Quantum bond vibrations in the dianion of cycloheptatrienyl, C₇H₇²⁻

In a Su–Schrieffer–Heeger model without Coulomb terms, 9 π electrons in all, each of spin ½, move on 7 carbon atoms, bonded along 1–2–3–4–5–6–7–1. The one-electron matrix h has −t on each of the 7 bonds, and each t is the coordinate of its own untruncated oscillator, with the potential (t − 1)²/κ and the quantum ω. In units of an unstrained bond's hopping, κ = 0.8 and ω = 0.2. Enclose the ground energy E, counted from the free oscillators' zero-point energy.

Bounds are rounded outwards (lower ones down, upper ones up), and both terms of a bond's energy are rounded so as to lower it. The tables' gaps come from the printed numbers.

At t = 1, det(x + h) = (x − 2)(x³ + x² − 2x − 1)². The occupied Hückel levels are −2.000, −1.247, −1.247, 0.445, 0.445, the last singly, which give −7.653. A Lewis structure that doubles 1–7, 3–4, at t = 1.8, gives E ≤ −2·2.8 = −5.6.

At any geometry the electrons' energy is at least −tr|X| + 2μ, with X = h − μ, and tr|X| ≤ tr(A + XA⁻¹X)/2 for every matrix A > 0. That is quadratic in the t's, so H lies above a set of softened harmonic oscillators. For μ = 0 and a diagonal A, each atom adds −A/2. A bond gains −ct², with c the mean of 1/A on its two atoms, and its ground energy is −c/(1 − κc) + (ω/2)(√(1 − κc) − 1).
A = 2.2, as in McClelland's bound, gives E ≥ −7·1.1 − 7(0.7143 + 0.0203) = −12.8422.

From above, relaxing the bonds to t = 1 + κp, with p the bond order, moves the levels to −2.87, −1.80, −1.80, 0.51, 0.78, at an elastic cost of 1.750. From the unrounded levels, that determinant gives E ≤ −9.394, and mixing in states with one phonon and one electron–hole pair gives E ≤ −9.469 (30 ms). The tables give upper minus lower bound relative to the upper bound's gain over Hückel, here 1.816. The choice A = |X|, with μ at the Fermi level, makes the inequality exact at one geometry, but here μ lies on the half-filled level, so |X| is singular. The first row is worked above, and the last bound is a separate certificate with a full matrix A.
A | E ≥ | gap
a number | −12.8422 | 186%
optimized (10 ms) | −10.055 | 32%

The optimized A leaves frequencies of 0.27, 0.27, 0.52, 0.52, 0.71, 0.71, 0.79 times ω. Against the determinant it loses 0.661, 51% of that in the potential's minimum and 49% in zero-point energy, while the phonon admixture gains 0.075. Uncertified:
bonds | relaxed t | mean t in the lower bound
1–2, 1–7 | 1.47 | 1.43
2–3, 6–7 | 1.35 | 1.43
3–4, 5–6 | 1.56 | 1.43
4–5 | 1.30 | 1.43

one change | range of relaxed t | E ≥, optimized A | E ≤ | gap
ω = 0.03 | as above | −9.756 | −9.408 | 20%
ω = 0.3 | as above | −10.208 | −9.497 | 39%
ω = 0.5 | as above | −10.479 | −9.544 | 49%
ω = 1 | as above | −11.050 | −9.631 | 72%
κ = 0.1 | 1.04 to 1.07 | −8.061 | −7.884 | 77%
κ = 0.2 | 1.08 to 1.14 | −8.368 | −8.113 | 55%
κ = 0.3 | 1.12 to 1.21 | −8.661 | −8.341 | 47%
κ = 1.2 | 1.43 to 1.85 | −11.155 | −10.365 | 29%
κ = 1.5 | 1.53 to 2.06 | −11.984 | −11.035 | 28%